Four electrons on a ring with a lattice of four wells

Four electrons (ħ = m = 1) move in the continuum on a ring of circumference 16, with −8 ≤ x ≤ 8, in the potential v(x) = −2 cos(πx/2). They have the softened Coulomb repulsion w(r) = 1/√(r² + 0.25) along the chord r = (16/π)|sin(πΔx/16)|. E is the lowest singlet without flux. What does a flux Φ of half a quantum do?

Bounds, including those on w and one-electron levels, are rounded outwards (lower ones down, upper ones up). Tabulated gaps come from the printed numbers.

The lowest one-electron levels are:
Φ | orbital | free wavenumber | energy to first order in v | certified at least
0 | 1 | 0 | 0 + 0 | −0.980
0 | 2, 3 | ±(1/8)π | 0.077 + 0 ± 0 | −0.974, −0.974
0 | 4, 5 | ±(1/4)π | 0.308 + 0 ± 1.000 | −0.968, 0.770
½ | 1, 2 | ±(1/16)π | 0.019 + 0 ± 0 | −0.978, −0.978
½ | 3, 4 | ±(3/16)π | 0.173 + 0 ± 0 | −0.970, −0.970
Dropping w gives E ≥ −2 × 0.980 − 2 × 0.974 = −3.908, and w ≥ w(16/π) ≥ 0.195 for each of six pairs raises that to −2.738.

A preliminary trial state gives E ≤ −2.36. Bazley's inequality w ≥ P[P(w + c)⁻¹P]⁻¹P − c holds for any projection P and shift c > 0. If P keeps the orbital products with energy under the cutoff −2.36 + 6c, all others stay at or above −2.36, and a finite matrix gives the bound. Projected singly, the pairs in the orbitals (1,1,2,2), even or odd under exchange, would trade means for harmonic means:
pair | number | ⟨w⟩ | 1/⟨1/(w + 0.02)⟩ − 0.02
(1,1) even | 1 | 0.539 | 0.310
(1,2) odd | 3 | 0.540 − 0.300 ≈ 0.240 | 0.231
(1,2) even | 1 | 0.540 + 0.300 ≈ 0.840 | 0.462
(2,2) even | 1 | 0.787 | 0.349
That configuration's mean energy is about −3.908 + 0.539 + 3 × 0.240 + 0.840 + 0.787 ≈ −1.022. The cutoff −2.24 keeps 20 singlets and gives −2.387.

Rayleigh–Ritz gives upper bounds, and gaps are relative to w's effect, 1.55.
c | cutoff | states | lower | upper | gap | time
0.02 | −2.24 | 20 | −2.387 | −2.361 | 1.7% | 30 ms
0.2 | −1.16 | 100 | −2.3636 | −2.3617 | 0.12% | 40 ms
0.5 | 0.64 | 336 | −2.36231 | −2.36220 | 0.0071% | 0.10 s
1 | 3.64 | 1411 | −2.3622348 | −2.3622320 | 0.00018% | 1.4 s
So −2.3622348 ≤ E ≤ −2.3622320. Even without w, the enclosures of the orbital energies would leave a gap of 1.1×10⁻⁶.

The same method encloses the other states.
state | bound without w | main orbitals and weight | lower | upper | minus E
lowest triplet at Φ = 0 | −3.908 | degenerate | −2.362205 | −2.362190 | [0.0000270, 0.0000448]
lowest quintet at Φ = 0 | −3.896 | degenerate | −2.3621194 | −2.3621157 | [0.0001126, 0.0001191]
lowest singlet at Φ = ½ | −3.912 | degenerate | −2.3622345 | −2.3622321 | [−0.0000025, 0.0000027]
lowest triplet at Φ = ½ | −3.904 | degenerate | −2.362205 | −2.362191 | [0.0000270, 0.0000438]
lowest quintet at Φ = ½ | −3.896 | degenerate | −2.3621191 | −2.3621157 | [0.0001129, 0.0001191]
These enclosures do not resolve the ground state's shift. The ground state is a singlet at both fluxes.

Other repulsions give:
w | ground state at Φ = 0 | at Φ = ½ | shift
0.1/√(r² + 0.25) | singlet [−3.74166, −3.74164] | singlet [−3.74167, −3.74165] | [−0.00003, 0.00001]
0.25/√(r² + 0.25) | singlet [−3.51125, −3.51122] | singlet [−3.51125, −3.51122] | [−0.00003, 0.00003]
0.5/√(r² + 0.25) | singlet [−3.12808, −3.12805] | singlet [−3.12807, −3.12805] | [−0.00002, 0.00003]
1.5/√(r² + 0.25) | singlet or triplet [−1.59676, −1.59672] | singlet or triplet [−1.59678, −1.59671] | [−0.00006, 0.00005]